9 + 2 unequal charges on the sphere S³ with the Coulomb repulsion 1/r

11 classical particles lie on the unit sphere in ℝ⁴: 9 of kind A with charge q = 1 and 2 of kind B with charge q = 10. A pair at chord distance r has the energy qq′ times 1/r. Enclose the lowest total energy E₀.

Bounds are rounded outwards (lower ones down, upper ones up). Unless stated otherwise, gaps come from the printed bounds, and shares of the gap are rounded so that they add up.

With t = x·y = 1 − r²/2, two unit charges have f(t) = 1/(2 − 2t)^(1/2). The zonal polynomials of S³ are P₁ = t, P₂ = (4t² − 1)/3, P₃ = 2t³ − t, P₄ = (16t⁴ − 12t² + 1)/5, … By the addition theorem, Σ_ij z_i z_j P_k(t_ij) ≥ 0 for any weights z.

First take z = q. Then any h = Σ c_k P_k ≤ f with c₁, c₂, … ≥ 0 gives E₀ ≥ [841c₀ − 209h(1)]/2, as Σq = 29 and Σq² = 209. That is the Delsarte–Yudin problem for M = 841/209 ≈ 4.024 equal particles. If their low multipoles vanished, a particle's partners would have Σ t^j = M⟨t^j⟩ − 1, with the uniform average ⟨t^j⟩, that is −1, 0.006, … The best h of degree m touches f at the nodes t of their Gauss or Radau rule, with weights w, and proves 104.5 Σ w f. The table uses the unrounded t and w.
m | t (w) | f(t) | lower bound
1 | −0.331 (3.02) | 0.6130 | 193.70

A single h touches f at the same t for all pairs, whatever their charges. Instead give pairs of the kinds a and b their own h_ab = c_ab + Σ G_k[a, b] P_k ≤ f. If the matrices G_k are positive semidefinite, each multipole term T_k = ½ Σ_ij q_i q_j G_k[a_i, a_j] P_k(t_ij) is nonnegative, and E is a constant plus Σ_pairs qq′(f − h_ab) + Σ T_k. A certificate of degree 3, checked in interval arithmetic, is
h_AA = 0.78838 + 0.5004 P₁ + 0.2968 P₂ + 0.1555 P₃
h_AB = 0.72144 + 0.2913 P₁ + 0.0523 P₂ − 0.0175 P₃
h_BB = 0.65799 + 0.1696 P₁ + 0.0093 P₂ + 0.002 P₃
The G_k pass an exact positivity test, with determinants 1.2×10⁻⁵, 2.5×10⁻⁵, 4.8×10⁻⁶. The constant is qq′c_ab for each pair, less ½q² Σ_k G_k[a, a] for each particle:
E₀ ≥ 36 × 0.78838 + 180 × 0.72144 + 100 × 0.65799 − 4.5 × 0.9527 − 100 × 0.1809 = 201.66273.

Semidefinite programs give the best certificates. The middle columns are the dual optimum's nearest shell with at least 0.05 partners, as t (partners), and are uncertified.
degree | A around A | A around B | B around B | lower bound | seconds
1 | 0.161 (8) | −0.195 (9) | −0.702 (1) | 198.44 | 0.05
2 | 0.373 (6.93) | −0.207 (9) | −0.692 (1) | 200.45 | 0.07
3 | 0.477 (5.26) | −0.156 (8.78) | −0.726 (1) | 201.681 | 0.1
4 | 0.532 (4.32) | −0.145 (8.84) | −0.749 (1) | 201.983 | 0.1
7 | 0.525 (4.28) | −0.132 (8.67) | −0.752 (1) | 202.023 | 0.2
14 | 0.525 (4.28) | −0.132 (8.67) | −0.752 (1) | 202.023 | 0.4

The best of 800 numerical descents has its nearest pairs in these ranges (up to four in a row).
pairs | t (partners) | energy of all such pairs
A around A | 0.61 to 0.6 (1.33), 0.52 to 0.5 (2.67), −0.16 to −0.21 (2), −0.35 (0.67) | 29.8369
A around B | −0.04 (3), −0.11 (3), −0.29 (3) | 119.3252
B around B | −0.77 (1) | 53.1450
So 202.023 ≤ E₀ ≤ 202.308. Relative to the correlation energy (the 65.92 saved over random positions), the gap is 13% with a single h of degree 1, and with matrices 5.9% at degree 1, 2.8% at 2, 0.95% at 3, 0.49% at 4, 0.43% at 7 and 0.43% at 14.

From unrounded values, the last gap comes from f − h on AB pairs (33%), T₃ (27%), T₄ (25%), f − h on AA pairs (8%) and other terms, each no larger (7% in all). In the degree-14 certificate, the top eigenvectors of G₁, G₂, …, times the charges, weight a B 5.72, 1.76, −1.11, −1.61, 0.81 times as much as an A, against the charge ratio 10.